Sturmian bounds for H₈⁷⁺ as a piece of the triangular lattice

Nuclei 1–8, each of charge 1, are fixed in the xy plane at (0,1), (2,1), (3,0), (3,2), (5,0), (5,2), (6,1) and (8,1), with x in units of 0.5 and y in units of 0.5√3. An electron in ℝ³, at distances r₁, …, r₈ from them, has H = −½Δ − 1/r₁ − … − 1/r₈ in atomic units. We enclose its ground energy E.

Bounds are rounded outwards (lower ones down, upper ones up), and the ratios Mv/v up for E's lower bound and down for its upper one. Gaps and percentages of −E come from the printed bounds.

The point group D₂h makes the sites within {1,8}, {2,7} and {3–6} equivalent. The table gives the distances Rᵢⱼ, the potential of the other charges Zⱼ, and ⟨H⟩ (rounded up) in each nucleus's own 1s orbital. Distances, overlaps and matrices are shown rounded, but used unrounded.
site | to 1 | to 2 | to 3 | to 4 | to 5 | to 6 | to 7 | to 8 | Σ Zⱼ/Rᵢⱼ | 1s energy
1 | 0 | 1 | 1.73 | 1.73 | 2.65 | 2.65 | 3 | 4 | 3.49 | −3.60
2 | 1 | 0 | 1 | 1 | 1.73 | 1.73 | 2 | 3 | 4.99 | −4.54
3 | 1.73 | 1 | 0 | 1.73 | 1 | 2 | 1.73 | 2.65 | 4.61 | −4.38
Site 2 gives E ≤ −4.54, and merging all 8 units of charge gives E ≥ −32.

In the inner product of −½Δ + k²/2, k/rᵢ = Σₙ Pᵢₙ/n, where Pᵢₙ projects on the n² Sturmians of shell n about site i (hydrogen orbitals, all with exponent k). So H ≥ −k²/2 exactly when K = Σ ZᵢPᵢₙ/n is at most k (Birman–Schwinger). Past shell N, replacing 1/n by 1/(N+1) raises K and gives a lower bound on E, while replacing it by 0 gives an upper bound. As Σₙ Pᵢₙ = 1, either leaves a finite matrix.

For N = 1, K ≤ 4 + ½Σ ZᵢPᵢ₁, and that sum's nonzero eigenvalues are those of Mᵢⱼ = S(Rᵢⱼ)Zⱼ, with the overlap S(R) = (1+kR)e^(−kR). For a positive v, the top one lies between the least and greatest (Mv)ᵢ/vᵢ (Collatz–Wielandt). At k = 4.6, S(1) = 0.056, S(1.73) = 0.0031, S(2) = 0.0010 and the rest are under 0.0005. Here are M, with its columns summed over equivalent sites, and a v:
M | 1,8 | 2,7 | 3–6 | v | Mv/v
1 | 1.000 | 0.056 | 0.006 | 1 | 1.063
2 | 0.056 | 1.001 | 0.119 | 1 | 1.177
3 | 0.003 | 0.059 | 1.060 | 1 | 1.124
So K ≤ 4 + 1.177/2 ≤ 4.6, and E ≥ −10.58.
For the upper bound, K ≥ Σ ZᵢPᵢ₁. At k = 2.12, S(1) = 0.374, S(1.73) = 0.119, S(2) = 0.075, S(2.65) = 0.024, S(3) = 0.013 and S(4) = 0.0020. Here are M, with its columns summed over equivalent sites, and a v:
M | 1,8 | 2,7 | 3–6 | v | Mv/v
1 | 1.002 | 0.387 | 0.286 | 1 | 2.348
2 | 0.387 | 1.075 | 0.987 | 2 | 2.255
3 | 0.143 | 0.493 | 1.569 | 2 | 2.133
So K reaches 2.133 ≥ 2.12, and E ≤ −2.2472.

More shells, with k tuned, give these bounds in interval arithmetic. Only functions invariant under D₂h are needed, as the ground state is positive.
N | functions | tail 8/(N+1) | lower | upper | gap/(−E) | time
1 | 3 | 4 | −10.5 | −2.3 | 146% | 30 ms
2 | 10 | 8/3 | −6.66 | −3.64 | 54% | 30 ms
3 | 24 | 2 | −5.87 | −4.67 | 21% | 30 ms
4 | 46 | 8/5 | −5.69 | −5.21 | 8.6% | 40 ms
6 | 124 | 8/7 | −5.620 | −5.544 | 1.4% | 60 ms
8 | 260 | 8/9 | −5.609 | −5.587 | 0.39% | 0.1 s
12 | 770 | 8/13 | −5.6046 | −5.5988 | 0.10% | 1.2 s
16 | 1704 | 8/17 | −5.6035 | −5.6008 | 0.048% | 5.3 s
From N = 8 to 16 the gap falls like N^−3.0. The upper bound passes site 2's −4.54 by N = 3. An uncertified Ritz calculation in 380 Gaussians gives −5.6024.

A cut only misprices the weight beyond it. Here, uncertified, are the N = 16 trial state's weights ⟨Pᵢₙ⟩ in percent, the Gaussians' ⟨1/rᵢ⟩ = −∂E/∂Zᵢ, and the same derivative of the N = 2 lower bound.
site | n=1 | 2 | 3 | 4 | 5 | 6 | n>6 | ⟨1/rᵢ⟩ | at N=2
1 | 1.5 | 7.5 | 20.0 | 27.6 | 22.0 | 11.9 | 9.5 | 0.535 | 1.03
2 | 19.5 | 29.4 | 27.2 | 15.3 | 5.6 | 1.4 | 1.6 | 0.987 | 1.45
3 | 15.3 | 30.3 | 31.1 | 16.2 | 4.5 | 1.1 | 1.5 | 0.936 | 1.33
So ⟨−½Δ⟩ ≈ −5.602 + 2×0.535 + 2×0.987 + 4×0.936 ≈ 1.2. Cutting only some sites from 12 shells to 2 drops the lower bound from −5.605 to −6.017 for {1,8} (7.4% of −E), −5.861 for {3–6} (4.6%) and −5.724 for {2,7} (2.1%).

Multiplying every length by t, at N = 12, with the nuclear repulsion U ≥ 17.70/t:
t | E | gap/(−E) | E + U at least
0.25 | [−14.6371, −14.6342] | 0.020% | 56.1
0.5 | [−9.4019, −9.3981] | 0.040% | 25.9
0.75 | [−6.9986, −6.9939] | 0.067% | 16.6
1 | [−5.6046, −5.5988] | 0.10% | 12.0
1.25 | [−4.6901, −4.6831] | 0.15% | 9.46
1.5 | [−4.0426, −4.0340] | 0.21% | 7.75
2 | [−3.186, −3.172] | 0.44% | 5.66
E rises with t (Lieb–Simon), so each row's lower bound holds out to the next, starting from −32 at t = 0. That keeps E + U above hydrogen's −0.5 for all t ≤ 2.